Conditions for an energy difference from 2-RDM bounds: 6 electrons in 8 orbitals of Sc(CO)₂⁺ with its Sc–C4 bond stretched to 2.30 Å

Sc(CO)₂⁺, linear at the metal, with its Sc–C4 bond stretched from 2.02 to 2.30 Å. It lies along z. Bond lengths in Å: Sc–C2 2.02; C2–O3, C4–O5 1.15. We keep 6 electrons in 8 localized ROHF/def2-SVP orbitals of the triplet, and freeze the other 42. Filled in the mean field: 1 = πy(C2–O3), 2 = πy(C4–O5). Half filled: 3 = dyz(Sc), 4 = sd(Sc). Empty: 5 = dx²−y²(Sc), 6 = dxy(Sc), 7 = πy*(Sc–C2–O3), 8 = πy*(C4–O5).

H = Σ h_pq E_pq + ½ Σ (pq|rs)(E_pq E_rs − δ_qr E_ps), where E_pq = a_p†a_q + b_p†b_q, and a and b annihilate up and down electrons. Our bounds are for this finite model, defined by these rounded integrals, with h_pq = h_qp, (pq|rs) = (qp|rs) = (rs|pq) and all others zero. Repulsion integrals under 4 were replaced by their mean field. All energies are in millihartree.
h11 = −2033, h22 = −1969, h33 = −1591, h44 = −1424, h55 = −1500, h66 = −1507, h77 = −1540, h88 = −1510, h13 = 14, h17 = −29, h18 = 10, h23 = −11, h27 = −7, h28 = 47, h37 = 58, h38 = 14, h45 = −17, h78 = 31
(11|11) = 641, (11|22) = 88, (11|33) = 243, (11|44) = 171, (11|55) = 178, (11|66) = 178, (11|77) = 467, (11|88) = 102, (22|22) = 639, (22|33) = 162, (22|44) = 158, (22|55) = 163, (22|66) = 164, (22|77) = 114, (22|88) = 523, (33|33) = 413, (33|44) = 340, (33|55) = 428, (33|66) = 430, (33|77) = 329, (33|88) = 204, (44|44) = 349, (44|55) = 388, (44|66) = 400, (44|77) = 246, (44|88) = 195, (55|55) = 531, (55|66) = 517, (55|77) = 283, (55|88) = 209, (66|66) = 553, (66|77) = 285, (66|88) = 210, (77|77) = 486, (77|88) = 139, (88|88) = 558
(13|13) = 27, (17|17) = 115, (23|23) = 5, (28|28) = 142, (34|34) = 8, (35|35) = 15, (36|36) = 16, (37|37) = 90, (38|38) = 19, (45|45) = 22, (46|46) = 22, (56|56) = 13, (57|57) = 4, (67|67) = 5
(11|13) = −65, (11|17) = 93, (11|18) = −10, (11|28) = 7, (11|37) = −120, (11|38) = 23, (11|78) = −8, (22|13) = 5, (22|17) = −6, (22|23) = 28, (22|27) = 11, (22|28) = −108, (22|37) = 30, (22|38) = −57, (22|78) = −6, (33|13) = 21, (33|17) = −25, (33|23) = −9, (33|27) = −4, (33|28) = 23, (33|37) = 68, (33|38) = 46, (33|45) = 17, (33|78) = 20, (44|13) = 19, (44|17) = −21, (44|23) = −8, (44|28) = 23, (44|37) = 70, (44|38) = 32, (44|45) = 30, (44|78) = 16, (55|13) = 24, (55|17) = −23, (55|18) = 4, (55|23) = −10, (55|27) = −4, (55|28) = 25, (55|37) = 111, (55|38) = 50, (55|45) = 31, (55|78) = 26, (66|13) = 24, (66|17) = −23, (66|18) = 4, (66|23) = −10, (66|27) = −4, (66|28) = 25, (66|37) = 113, (66|38) = 51, (66|45) = 38, (66|78) = 27, (77|17) = −31, (77|23) = −5, (77|28) = 14, (77|37) = −70, (77|38) = 35, (77|45) = 8, (88|13) = 8, (88|17) = −8, (88|23) = 4, (88|27) = 6, (88|28) = 22, (88|37) = 43, (88|38) = −54
(13|17) = −53, (13|37) = 12, (17|18) = −6, (23|28) = −24, (27|28) = −5, (28|37) = 7, (35|57) = 7, (36|67) = 8, (37|38) = 10, (37|45) = 9, (37|78) = 13, (38|45) = 4, (38|78) = 5, (46|56) = −4

Let Δ be the energy of the lowest singlet with 6 electrons less that of the lowest triplet with 6, which is a spin gap within these orbitals. The difference of two lower bounds only estimates Δ. A rigorous window takes each lower bound against the other state's upper bound, so its width is the sum of the two gaps. Which conditions narrow it? The variational 2-RDM (two-electron reduced density matrix) lower bound, or bootstrap, is a semidefinite program. Its unknowns are the one- and two-body moments (expectation values), and it minimizes ⟨H⟩ under conditions that the true state meets. The moments that it finds, the minimizer, need not be those of any state. They can be taken real, and averaged over spin rotations and the changes of orbitals' signs that leave H unchanged. For an open shell, averaging over rotations makes the program smaller but the bound weaker. We start with the sum rules ⟨N⟩ = 6, ⟨E_pq N⟩ = 6⟨E_pq⟩ and ⟨S²⟩ = 2 for the triplet, or ⟨N⟩ = 6, ⟨E_pq N⟩ = 6⟨E_pq⟩ and ⟨S²⟩ = 0 for the singlet, and with ⟨O†O⟩ ≥ 0 for every O that removes two electrons (the P condition), adds two (Q) or moves one (G). At each step we try further conditions, going on to larger ones, up to a limit, if none gains much. We shortlist them by their results, and from that list keep for both states the cheapest that narrows the window at least two thirds as much as the best. Where a cost differs between the states we give the larger.

For orbital 1, say, α1 = a1†a1, β1 = b1†b1, α1′ = 1 − α1, n1 = E11, m1 = 2 − n1, q1 = n1 − 1, S1 is its spin, and z1 and s1 project on zero and single occupation. Numbers are computed in floating point unless they are called proved. Proved bounds are rounded outwards. Unproved energies and gains can be off by 1 in their last digit, as we round them so that they add up. Working uses the printed numbers, an expectation value given without working uses the unrounded moments, and a 0 may be a small number rounded.

The upper bounds come from trial states. Their main configurations are given as the number of electrons in each orbital, with their weights rounded down.
With 6 electrons, the lowest triplet eigenvector is at −7657.685, with 22110000 95.3%, 20110002 2.0%, 02110020 1.1%, 02210010 0.34%, 12110010 0.22%, 21110001 0.21%.
With 6 electrons, the lowest singlet eigenvector is at −7641.856, with 22110000 95.2%, 20110002 2.0%, 02110020 1.1%, 02210010 0.35%, 12110010 0.23%, 22001010 0.22%.
They put Δ at 15.829.

Step 1. P, Q and G leave gaps of 4.985 and 6.463. So the difference of the two lower bounds has an error of −1.478, and the window on Δ has width 11.448.

We look at the triplet. We show a few of the moments, rounded, in units of 10⁻⁴. We mostly pick ones that differ a lot from the trial state's, or that a test below depends on.
moment | meaning | trial state | minimizer
n5 | electrons in dx²−y²(Sc) | 35 | 535
q4 | excess electrons in sd(Sc) | −35 | −642
s4 | sd(Sc) singly occupied | 9965 | 9353
m2q4 | holes in πy(C4–O5) times excess electrons in sd(Sc) | −2 | −117
S2·S4 | spin correlation of πy(C4–O5) and sd(Sc) | 0 | 91
E73 | an electron from dyz(Sc) to πy*(Sc–C2–O3) | 33 | −289
E73² | a pair from dyz(Sc) to πy*(Sc–C2–O3) | −4 | −313
Against the trial state, the minimizer changes the terms of H that move no electrons by +14.59. Among the others, it saves most on moving an electron from dyz(Sc) to πy*(Sc–C2–O3) (−5.50), then a pair from dyz(Sc) to πy*(Sc–C2–O3) (−2.78), then an electron from dyz(Sc) to πy*(C4–O5) (−1.93).

To find the numbered tests, we scan thousands of simple inequalities at the minimizer, and pick a few that it breaks, favouring short ones with a large estimated gain.

(1) X = α2′ + α4 − α8 takes integer values, so X(X − 1) ≥ 0.
⟨½X(X − 1)⟩ = ⟨α8 + α2′α4 − α2′α8 − α4α8⟩ = 253 + 64 − 243 − 125 = −51, which is impossible. The trial state gives 3.2.

We look at the singlet.
moment | meaning | trial state | minimizer
q4 | excess electrons in sd(Sc) | −45 | −2684
s3 | dyz(Sc) singly occupied | 9912 | 7090
s4 | sd(Sc) singly occupied | 9955 | 7163
q3n7 | excess electrons in dyz(Sc) times electrons in πy*(Sc–C2–O3) | 10 | −396
E73² | a pair from dyz(Sc) to πy*(Sc–C2–O3) | −5 | −1044
Against the trial state, the minimizer changes the terms of H that move no electrons by +21.20. Among the others, it saves most on moving a pair from dyz(Sc) to πy*(Sc–C2–O3) (−9.35), then an electron from dyz(Sc) to πy*(Sc–C2–O3) (−5.66).

(2) X = β3 + β7 − α1′ takes integer values, so X(X − 1) ≥ 0.
⟨½X(X − 1)⟩ = ⟨α1′ − α1′β3 − α1′β7 + β3β7⟩ = 245 − 103 − 207 + 24 = −41, which is impossible. The trial state gives 2.

(3) An orbital that is empty or doubly occupied acts as a spin ½ (Anderson's pseudospin), which adding a pair flips. W = ¼[(n4 − 1)(n7 − 1) + (E47² + E74²)] is a product of the pseudospins of sd(Sc) and πy*(Sc–C2–O3). It is ¼ or −¾ if neither is singly occupied, and otherwise 0. So W ≤ ¼(1 − s4).
⟨¼(1 − s4) − W⟩ = ⟨¼ + ¼ q4 − ¼ s4 − ¼ q4n7 − ½ E74²⟩ = 2500 + ¼(−2684) − ¼(7163) − ¼(−82) − ½(168) = −25.25, which is impossible. The trial state gives 5.8.

Erdahl's T1 condition is ⟨O†O + OO†⟩ ≥ 0 for any sum O of products of three annihilators. The three-body terms cancel. T2 is like T1, but for products of a creator followed by two annihilators. Braces limit O to some orbitals. Three sets in braces give the orbitals for each of O's three factors. Doublet or quartet limits O to that spin. We can ask that a few orbitals have a positive reduced density matrix, with only the electron numbers and spins that the other orbitals can complete. Its higher moments are new unknowns, shared with any other condition on those orbitals.
A condition's cost is its number of Lagrange multipliers: one for an equation or inequality, and r(r + 1)/2 for each spin block with r rows, which makes 6304 for P, Q and G. Its gain is the rise in the bound when we add it and solve again.
To search for good orbitals for a type of condition, we estimate the gains of many choices for one state, solve with up to three of the most promising, and list the best for that state. Other candidates may just take the orbitals of a numbered test. In all we solve with 12 conditions, and list 8.
condition | cost | triplet's gain | singlet's gain | error | width
(1) alone | 1 | 0.157 | 0.000 | −1.635 | 11.291
doublet T1 on {1,3,7} | 36 | 1.419 | 2.425 | −0.472 | 7.604
(3) for every choice of orbitals | 56 | 0.000 | 0.024 | −1.454 | 11.424
density matrix of {2,4,8} | 105 | 0.228 | 0.191 | −1.515 | 11.029
density matrix of {1,3,7} | 105 | 2.319 | 3.115 | −0.682 | 6.014
T1 on {1,3,4,7} | 220 | 1.746 | 2.790 | −0.434 | 6.912
T2 on {1,3,7} | 423 | 0.976 | 0.644 | −1.810 | 9.828
T1 on {1,2,4}{1,3,7}{1,3,4,7} | 616 | 1.616 | 2.922 | −0.172 | 6.910
We keep doublet T1 on {1,3,7}, and the gaps become 3.566 and 4.038.

Step 2. The singlet has the larger gap.
moment | meaning | trial state | minimizer
s3 | dyz(Sc) singly occupied | 9912 | 7898
s4 | sd(Sc) singly occupied | 9955 | 7777
m2n8 | holes in πy(C4–O5) times electrons in πy*(C4–O5) | 870 | 974
S2·S3 | spin correlation of πy(C4–O5) and dyz(Sc) | 0 | 37
E73² | a pair from dyz(Sc) to πy*(Sc–C2–O3) | −5 | −575

The negative eigenvalues of the whole T1 matrix, over spin orbitals, add up to −2403 in those units, with most weight on products of the orbitals 147 (17%), 238 (12%), 127 (9%) and 248 (7%). Those of T2 add up to −14681, led by 3†17 (3%), 7†37 (3%), 8†17 (3%) and 8†38 (3%).

(4) The spin of dyz(Sc) can couple to πy(C4–O5) only while that holds one electron, and S2·S3 is −¾ in a singlet and ¼ in a triplet. So S2·S3 ≤ ¼ s2.
⟨¼ s2 − S2·S3⟩ = ¼(35) − 37 = −28.25, which is impossible. The trial state gives 6.4.

(5) This tests the amplitude for moving an electron from dyz(Sc) to πy*(C4–O5) with the T1 operators u = a2b3a8 and v = a2a8b8, writing (u,v) for ⟨u†v + vu†⟩.
(u,u) = ⟨α2β3α8 + α2′β3′α8′⟩ = ⟨α2′ − α2′β3 − α2′α8 + β3α8⟩ = 254 − 94 − 250 + 90 = 0
(v,v) = ⟨α2α8β8 + α2′α8′β8′⟩ = ⟨α2′ − α2′α8 − α2′β8 + α8β8⟩ = 254 − 250 − 237 + 240 = 7
(u,v) = ⟨b8†b3α2′ − b8†b3α8⟩ = −23 − 14 = −37
For O = u + v, (O,O) = 0 + 7 + 2(−37) = −67, which is impossible. The trial state gives 1.3.

We solve with 13 conditions, and list 8.
condition | cost | triplet's gain | singlet's gain | error | width
density matrix of {2,3} | 15 | 0.027 | 0.020 | −0.479 | 7.557
(4) for every choice of orbitals | 56 | 0.372 | 0.043 | −0.801 | 7.189
density matrix of {2,3,8} | 105 | 0.413 | 0.792 | −0.093 | 6.399
doublet T1 on {2,3}{2,8}{3,7,8} | 120 | 0.470 | 0.754 | −0.188 | 6.380
T2 on {1,3,7} | 423 | 0.619 | 0.358 | −0.733 | 6.627
T2 on {4,7}†{3,7,8}{2,3,5,8} | 991 | 0.443 | 0.612 | −0.303 | 6.549
T2 on {1,3,7,8}†{1,7}{1,4,5} | 1200 | 0.319 | 0.619 | −0.172 | 6.666
T1 on {1,3}{1,7,8}{1,2,4,5,8} | 1271 | 0.925 | 1.444 | +0.047 | 5.235
We keep T1 on {1,3}{1,7,8}{1,2,4,5,8}, and the gaps become 2.641 and 2.594.

Step 3. The triplet has the larger gap.
moment | meaning | trial state | minimizer
q4 | excess electrons in sd(Sc) | −35 | −513
s4 | sd(Sc) singly occupied | 9965 | 9472
S2·S4 | spin correlation of πy(C4–O5) and sd(Sc) | 0 | 87
S4·S8 | spin correlation of sd(Sc) and πy*(C4–O5) | 2 | 90
E73 | an electron from dyz(Sc) to πy*(Sc–C2–O3) | 33 | −112

(6) This tests the spins and occupations of πy(C4–O5), sd(Sc) and πy*(C4–O5) with the T1 operators u = a2b4a8, v = a2a4b8 and w = b2a4a8.
(u,u) = ⟨α2β4α8 + α2′β4′α8′⟩ = ⟨α2′ − α2′β4 − α2′α8 + β4α8⟩ = 244 − 128 − 239 + 67 = −56, which is already impossible
(v,v) = ⟨α2α4β8 + α2′α4′β8′⟩ = ⟨α2′ − α2′α4 − α2′β8 + α4β8⟩ = 244 − 70 − 226 + 67 = 15
(w,w) = ⟨β2α4α8 + β2′α4′α8′⟩ = ⟨β2′ − β2′α4 − β2′α8 + α4α8⟩ = 244 − 128 − 226 + 127 = 17
(u,v) = ⟨−a4†b8†b4a8⟩ = 60
(u,w) = ⟨−a2†b4†b2a4⟩ = 58
(v,w) = ⟨−a2†b8†b2a8⟩ = −13
For O = 2u − v − w, (O,O) = 4(−56) + 15 + 17 − 4(60) − 4(58) + 2(−13) = −690, which is impossible. The trial state gives 10.1.

(7) W = S2·S8 − 3 S4·S8 vanishes unless πy*(C4–O5) has an unpaired electron. If only orbital 2 has one too, W ≥ −¾, and if only 4 has, W ≥ −¾. If both have, W is −½ in the quartet and ½ ± ½√13 in the doublets. So, rounding down, W ≥ −(11/8) s8.
⟨(11/8) s8 + S2·S8 − 3 S4·S8⟩ = (11/8)(58) + (−20) − 3(90) ≈ −210, which is impossible. The trial state gives 25.9.

We solve with 13 conditions, and list 8.
condition | cost | triplet's gain | singlet's gain | error | width
T1 on {2,4,8} | 37 | 0.162 | 0.035 | −0.080 | 5.038
density matrix of {2,4,8} | 105 | 0.185 | 0.038 | −0.100 | 5.012
T2 on {3,4,5,7,8}†{2}{3,8} | 265 | 0.275 | 0.116 | −0.112 | 4.844
(7) for every choice of orbitals | 336 | 0.149 | 0.011 | −0.091 | 5.075
T2 on {2,3,8} | 423 | 0.081 | 0.175 | +0.141 | 4.979
density matrix of {1,3,5,7} | 902 | 0.961 | 0.685 | −0.229 | 3.589
T1 on {1,2,7}{4,7,8}{1,3,4,7} | 1299 | 0.364 | 0.211 | −0.106 | 4.660
doublet T1 on {1,3,4}{1,2,4,7}{1,4,7,8} | 1326 | 0.316 | 0.147 | −0.122 | 4.772
We keep the density matrix of {1,3,5,7}, and the gaps become 1.680 and 1.909. The window is narrower, but the two errors cancel less well than before.

Step 4. The singlet has the larger gap.
moment | meaning | trial state | minimizer
q4 | excess electrons in sd(Sc) | −45 | −1157
s4 | sd(Sc) singly occupied | 9955 | 8745
m2n8 | holes in πy(C4–O5) times electrons in πy*(C4–O5) | 870 | 943
q3n8 | excess electrons in dyz(Sc) times electrons in πy*(C4–O5) | 8 | −241
E73² | a pair from dyz(Sc) to πy*(Sc–C2–O3) | −5 | −266

(8) This tests the amplitude for moving an electron from dyz(Sc) to πy*(C4–O5) with the T1 operators u = a2a8b8, v = a2b3a8 and w = b2a3a8.
(u,u) = ⟨α2α8β8 + α2′α8′β8′⟩ = ⟨α2′ − α2′α8 − α2′β8 + α8β8⟩ = 247 − 243 − 229 + 230 = 5
(v,v) = ⟨α2β3α8 + α2′β3′α8′⟩ = ⟨α2′ − α2′β3 − α2′α8 + β3α8⟩ = 247 − 65 − 243 + 81 = 20
(w,w) = ⟨β2α3α8 + β2′α3′α8′⟩ = ⟨β2′ − β2′α3 − β2′α8 + α3α8⟩ = 247 − 65 − 229 + 57 = 10
(u,v) = ⟨b8†b3α2′ − b8†b3α8⟩ = −27 − 3 = −30
(u,w) = ⟨a2†b8†b2a3⟩ = 3
(v,w) = ⟨−a2†b3†b2a3⟩ = 6
For O = 3u + 2v − w, (O,O) = 9(5) + 4(20) + 10 + 12(−30) − 6(3) − 4(6) = −267, which is impossible. The trial state gives 33.

We solve with 11 conditions, and list 6.
condition | cost | triplet's gain | singlet's gain | error | width
density matrix of {2,3,8} | 105 | 0.306 | 0.527 | −0.008 | 2.756
(8) for every choice of orbitals | 336 | 0.172 | 0.125 | −0.276 | 3.292
doublet T1 on {2,8}{2,3,4}{3,4,7,8} | 435 | 0.417 | 0.579 | −0.067 | 2.593
T1 on {2,4}{3,7,8}{2,3,5,7,8} | 900 | 0.525 | 0.590 | −0.164 | 2.474
density matrix of {2,3,7,8} | 902 | 0.941 | 1.194 | +0.024 | 1.454
T2 on {1,2,3,8}†{2,8}{2,3,7,8} | 1386 | 0.385 | 0.421 | −0.193 | 2.783
We keep the density matrix of {2,3,7,8}, and the gaps become 0.739 and 0.715.

Step 5. The triplet has the larger gap.
moment | meaning | trial state | minimizer
s4 | sd(Sc) singly occupied | 9965 | 9809
z2 | πy(C4–O5) empty | 217 | 220
q4n8 | excess electrons in sd(Sc) times electrons in πy*(C4–O5) | −3 | −62
S2·S4 | spin correlation of πy(C4–O5) and sd(Sc) | 0 | 90
E83E54 | electrons from dyz(Sc) to πy*(C4–O5) and from sd(Sc) to dx²−y²(Sc) | −119 | −736

(9) This tests the amplitude for moving an electron from sd(Sc) to dx²−y²(Sc) with the T1 operators u = a2b4a8 and v = a2a5b8.
(u,u) = ⟨α2β4α8 + α2′β4′α8′⟩ = ⟨α2′ − α2′β4 − α2′α8 + β4α8⟩ = 234 − 135 − 228 + 113 = −16, which is already impossible
(v,v) = ⟨α2α5β8 + α2′α5′β8′⟩ = ⟨α2′ − α2′α5 − α2′β8 + α5β8⟩ = 234 − 15 − 215 + 13 = 17
(u,v) = ⟨−a5†b8†b4a8⟩ = −6
For O = 4u + v, (O,O) = 16(−16) + 17 + 8(−6) = −287, which is impossible. The trial state gives 58. Mixing in 287/345 ≈ 83% of the trial state would repair it, so alone it can close at most that much of the gap.

(10) The spin of sd(Sc) can couple to πy(C4–O5) only while that holds one electron. So S2·S4 ≤ ¼ s2.
⟨¼ s2 − S2·S4⟩ = ¼(26) − 90 = −83.5, which is impossible. The trial state gives 5.9.

T2′ extends T2 by letting each of its two squares add its own single annihilators, on any of the same orbitals, to O.
We solve with 24 conditions, and list 11. From a long list like this one we also drop some at random, but never the best of all for that state.
condition | cost | triplet's gain | singlet's gain | error | width
(9) alone | 1 | 0.005 | 0.004 | +0.023 | 1.445
density matrix of {2,4} | 15 | 0.001 | 0.000 | +0.023 | 1.453
(10) for every choice of orbitals | 56 | 0.005 | 0.000 | +0.019 | 1.449
T1 on {2,4,5,8} | 220 | 0.013 | 0.011 | +0.022 | 1.430
T2 on {2,5,8} | 423 | 0.002 | 0.006 | +0.028 | 1.446
T1 on {2}{3,4,5,7}{1,2,3,4,7,8} | 735 | 0.103 | 0.105 | +0.026 | 1.246
density matrix of {2,5,7,8} | 902 | 0.220 | 0.166 | −0.030 | 1.068
doublet T1 on {1,7}{3,4,7,8}{1,3,4,5,7} | 1035 | 0.088 | 0.081 | +0.017 | 1.285
T2′ on {1,2,4,7,8}†{3,8}{2,5,8} | 2740 | 0.148 | 0.083 | −0.041 | 1.223
T1 on {1,2,3}{3,4,7,8}{1,2,4,5,7,8} | 3951 | 0.191 | 0.172 | +0.005 | 1.091
T1 on {1,2,3,4,5,7,8} | 6958 | 0.226 | 0.218 | +0.016 | 1.010
We keep the density matrix of {2,5,7,8}, and the gaps become 0.519 and 0.549. The window is narrower, but the two errors cancel less well than before.

For comparison, P, Q and G would leave 1.371 and 1.333 with all of T1 at a cost of 15792, or 0.135 and 0.209 with all of T2′ at a cost of 164856.

For the member of the multiplet with Sz = S, which S₊ annihilates, instead of the average over rotations, P, Q and G alone would cost 18200 and leave an energy gap of 1.106 for the triplet.

For the conditions that we kept, the Lagrange multipliers write H as a constant plus terms with nonnegative expectation values (a sum-of-squares certificate, too long to print). Rounding them and the trial states, checking in exact arithmetic and rounding the result outwards proves −7658.205 ≤ E(triplet) ≤ −7657.684 and −7642.406 ≤ E(singlet) ≤ −7641.855.
So 15.278 ≤ Δ ≤ 16.350.